Temple and Schur bounds for Mn₅ as a 5-site fragment of the triangular lattice

Sites 1, 5 are Mn⁴⁺ (s = 3/2); site 2 is Mn³⁺ (s = 2); sites 3, 4 are Mn²⁺ (s = 5/2). H = Σ J Sᵢ·Sⱼ over 6 bonds (model values, cm⁻¹):
J = 20 on 1–2
J = 8 on 3–5, 4–5
J = 6 on 2–3, 2–4
J = 3 on 3–4
Bound E(S), the lowest energy of total spin S, and find the ground state's spin.

Bounds are rounded outwards (lower ones down, upper ones up), and the squared elements w and the terms of Schur's sum are rounded up. Errors and differences come from the printed numbers.

With S(…) summing spins, H is H₀ = 3 S₃·S₄ + 8 S(3,4)·S₅ + 6 S(1,3,4,5)·S₂ plus V = 14 S₁·S₂ − 6 S₂·S₅. If S(3,4), S(3,4,5) and S(1,3,4,5) have spins a, b and c, H₀ has Kambe's levels ε = −2.5 a(a+1) + 4 b(b+1) − 3 c(c+1) + 3 S(S+1) − 59.25. Piece by piece,
  14 S₁·S₂ ≥ −14×(3/2)×(2 + 1) = −63
  −6 S₂·S₅ ≥ −6×2×(3/2) = −18
So V ≥ −63 − 18 = −81.

By Weyl, a sector's nth level is at least its nth ε − 81; ρ is this bound for n = 2. Its first Kambe state has ⟨H⟩ = η ≥ E, where each bond of V adds J × projection factors × the dot product of the groups it joins. V's squared elements w to other states follow from 6j symbols, and only nonzero ones are listed. Temple gives E ≥ η − Σw/(ρ − η) if η < ρ. The Schur complement gives E ≥ L if L < ρ and Σ w/(ε − 81 − L) ≤ η − L.

S = 3, 62 multiplets: (a, b, c) = (5, 7/2, 5) at ε = −125.25, (4, 7/2, 5) at −100.25, (4, 5/2, 4) at −98.25, (5, 7/2, 4) at −95.25, …
  η = −125.25 + 14×(3/10)×(−12) − 6×(−7/30)×(−12) = −192.45, and ρ = −181.25.
  To (5, 7/2, 4) at −95.25: w = (3×14 − 6)²×77/450 = 221.76
  To (5, 9/2, 5) at −89.25: w = 6²×64/125 = 18.432
  To (5, 9/2, 4) at −59.25: w = 6²×4/1125 = 0.128
  Temple: E ≥ −192.45 − 240.32/11.2 ≥ −213.91, worse than Weyl's −206.25.
  Schur: L = −201.74 works, as 221.76/25.49 + 18.432/31.49 + 0.128/61.49 ≤ 8.7 + 0.586 + 0.003 = 9.289 ≤ 9.29.

S = 2, 56 multiplets: (a, b, c) = (4, 5/2, 4) at ε = −116.25, (5, 7/2, 4) at −113.25, (3, 5/2, 4) at −96.25, (3, 3/2, 3) at −92.25, …
  η = −116.25 + 14×(3/8)×(−10) − 6×(−15/56)×(−10) = −5175/28, between −184.822 and −184.821, and ρ = −194.25.
  To (4, 5/2, 3) at −92.25: w = (7×14 − 3×6)²×135/5488 < 157.5
  To (4, 7/2, 4) at −88.25: w = 6²×675/784 < 31
  To (4, 7/2, 3) at −64.25: w = 6²×45/5488 < 0.2952
  Temple fails, as η ≥ ρ.
  Schur: L = −194.26 works, as 157.5/21.01 + 31/25.01 + 0.2952/49.01 ≤ 7.497 + 1.24 + 0.007 = 8.744 ≤ 9.438. Only L < ρ stops L from rising, although V doesn't couple the first state to the second.

S = 1, 39 multiplets: (a, b, c) = (3, 3/2, 3) at ε = −104.25, (4, 5/2, 3) at −104.25, (5, 7/2, 3) at −101.25, (2, 3/2, 3) at −89.25, …
  η = −104.25 + 14×(1/2)×(−8) − 6×(−3/10)×(−8) = −174.65. The lowest ε is degenerate, so Weyl's E ≥ −185.25 stands.

Diagonalization certifies −196.459 ≤ E(3) ≤ −196.458. Errors from that upper end, relative to η − E ≈ −192.45 + 196.458 = 4.008, with Schur and Ritz keeping the lowest Kambe states exactly:
  Weyl: ≥ −206.25 (244%)
  Temple: ≥ −213.91 (435%)
  1 to 3 states: ≥ −201.74 (132%), ≤ −192.45 (100%)
  5 to 9 states: ≥ −197.06 (15%), ≤ −196.10 (8.9%)
  16 states: ≥ −196.489 (0.77%), ≤ −196.436 (0.55%)
Second-order perturbation theory, −192.45 − 221.76/30 − 18.432/36 − 0.128/66 ≈ −200.36, is too low by 97.4% of η − E.

For other spins Weyl gives E(4) ≥ −182.25 from (5, 7/2, 5), E(0) ≥ −173.25 from (3, 3/2, 2), E(5) ≥ −152.25 from (5, 7/2, 5), and no less for the rest. So S = 3 is lowest, by between −194.26 + 196.458 = 2.198 and −184.821 + 196.459 = 11.638 cm⁻¹.